Sum-rule bounds on the π polarizability of [NH₂CHCHNH₂]⁺

C₂H₆N₂⁺ is the planar all-trans zigzag NH₂–CH–CH–NH₂, numbered 1 to 4 in that order. Its chain bonds lie in the yz plane at ±30° to +y, with the even atoms towards +z, and all its angles are 120°. Its bonds, and their symmetric copies, are N1–C2 = 1.34, C2–C3 = 1.41, N–H = 1.01 and C–H = 1.09 Å. Ĥ is the Coulomb Hamiltonian of 5 π electrons (26 more are frozen) in 4 orbitals: π₁² π₂² π₃¹ of Hartree–Fock (ROHF) in cc-pVDZ, and the virtual π combination closest to the STO-3G space. Its rounded integrals define a finite-basis problem, not the continuum one. Energies are in Eh, with totals counted from E(ROHF) = −187.898 Eh. The spin-averaged Fock levels are π₁ −0.740 (29% each on N1 and N4), π₂ −0.670 (42% each on N1 and N4), π₃ −0.319 (29% each on C2 and C3) and π₄ 0.095 (42% each on C2 and C3). Percentages are uncertified weights of orbitals on atoms and, below, of vectors in excitations i → a of the ROHF determinant (only the largest are listed).

ψ is the lowest of 10 ²Au states (in C₂h). An excited state n, at ω above it, has strength s = |⟨n|Y|ψ⟩|², where Y sums the electrons' coordinates. Bound α_yy = 2Σs/ω, and likewise α_zz, in atomic units, from the sums m_k = Σsωᵏ, which are expectation values in ψ, and a sharp floor under ω. Bounds are rounded outwards. Widths are taken from the printed bounds; other table entries, intermediate steps and diagnostics use unrounded values.

Y takes ψ into 10 excited ²Bg states, as 50% π₂ → π₃, 41% π₃ → π₄ and 4.5% π₁ → π₄. The lowest (85% π₂ → π₃) has ω ≥ Δ = 0.195. Both ψ and Δ come from an untimed diagonalization, and are then verified. The sums are m₀ = 5.31946, m₁ = 1.26900, m₂ = 0.325713 and m₃ = 0.0994801. Putting every ω at Δ gives Unsöld's α_yy ≤ 2m₀/Δ = 10.639/0.195 ≈ 54.6. The mean is a₁ = m₁/m₀ = 0.23856, so by convexity α_yy ≥ 10.639/0.23856 ≈ 44.5. With the variance b₁² = m₂/m₀ − a₁² ≈ 0.004321, the worst case is a 2×2 matrix with elements a₁, b₁ and a* that has one level at Δ. That needs a* = 0.195 + 0.004321/(0.23856 − 0.195) ≈ 0.2942, so α_yy ≤ 10.639/(0.23856 − 0.004321/0.2942) ≈ 47.6. From m₃ the true element is a₂ ≈ 0.7090, and 10.639/(0.23856 − 0.004321/0.7090) ≈ 45.76 is a lower bound again. In general the sums through m_2k fix k Lanczos steps, and α_yy = 2m₀/(a₁ − b₁²/(a₂ − b₂²/…)). As the derivatives of 1/ω alternate in sign, this is too low when cut off after a_k (Gauss), and too high when closed by the a* that puts a pole at Δ (Radau):
k | a_k | b_k | a* | α_yy ≥ | ≤ | width/middle
1 | 0.2386 | 0.06573 | 0.2942 | 44.5 | 47.6 | 6.7%
2 | 0.7090 | 0.2921 | 0.4007 | 45.76 | 46.29 | 1.2%
3 | 0.7690 | 0.3357 | 0.5011 | 45.98 | 46.11 | 0.28%
4 | 0.7748 | 0.4503 | 0.9355 | 46.054 | 46.092 | 0.082%
5 | 0.9934 | 0.1733 | 0.7137 | 46.0883 | 46.0907 | 0.0052%

The 5 steps take 0.3 ms. At k = 2, Gauss puts the rounded strengths 5.221 at 0.230 and 0.098 at 0.718, and Radau 2.288 at 0.195, 2.991 at 0.263 and 0.040 at 0.890. The uncertified spectrum's main lines are 1.42 at 0.195 (85% π₂ → π₃), 3.78 at 0.243 (86% π₃ → π₄) and 0.0843 at 0.536 (83% π₁ → π₄). Radau's pole at Δ gives 51% of its bound, and the real level 32% of α_yy. The upper side has 38% of the unrounded slack. The oscillator strengths sum to 2m₁ = 2.54, against 5 active electrons.

Z takes ψ into 10 excited ²Bg states, as 60% π₁ → π₄, 28% π₂ → π₃ and 11% π₃ → π₄. The lowest (85% π₂ → π₃) has ω ≥ Δ = 0.195. Here m₀ = 0.9922, so α_zz ≤ 1.984/0.195 ≈ 10.2, and then:
k | a_k | b_k | a* | α_zz ≥ | ≤ | width/middle
1 | 0.4487 | 0.1838 | 0.3281 | 4.42 | 5.74 | 26%
2 | 0.4610 | 0.2945 | 0.8477 | 5.28 | 5.60 | 5.9%
3 | 0.8889 | 0.1898 | 1.069 | 5.577 | 5.594 | 0.30%

By each table's last row, the difference α_yy − α_zz lies in [40.4943, 40.5137], and its sign is settled at k = 1. At a frequency ν < 0.195, 2/ω becomes 1/(ω − ν) + 1/(ω + ν). At k = 5, the ν² coefficient of α_yy lies in [910.38, 911.31], and α_yy(ν) in:
ν | k = 1 | k = 2 | k = 5
0.059 | [47.5, 51.7] | [48.98, 49.86] | [49.5048, 49.5120]
0.12 | [59.7, 72.1] | [62.8, 66.6] | [64.923, 65.010]
0.18 | [103, 270] | [118, 202] | [155, 167]

Changing C2–C3 from 1.41 Å, with new orbitals:
C2–C3 | Δ | m₀ | a₁ | b₁ | α_yy at k = 1 | at k = 5
1.20 Å | 0.172 | 5.279 | 0.2429 | 0.0944 | [43.4, 49.6] | [48.5406, 48.5430]
1.60 Å | 0.187 | 5.679 | 0.2231 | 0.0766 | [50.9, 55.1] | [53.5532, 53.5564]
1.70 Å | 0.168 | 5.955 | 0.2132 | 0.0861 | [55.8, 62.5] | [60.5608, 60.5660]

So α_yy is lower at 1.41 Å than at any other value shown.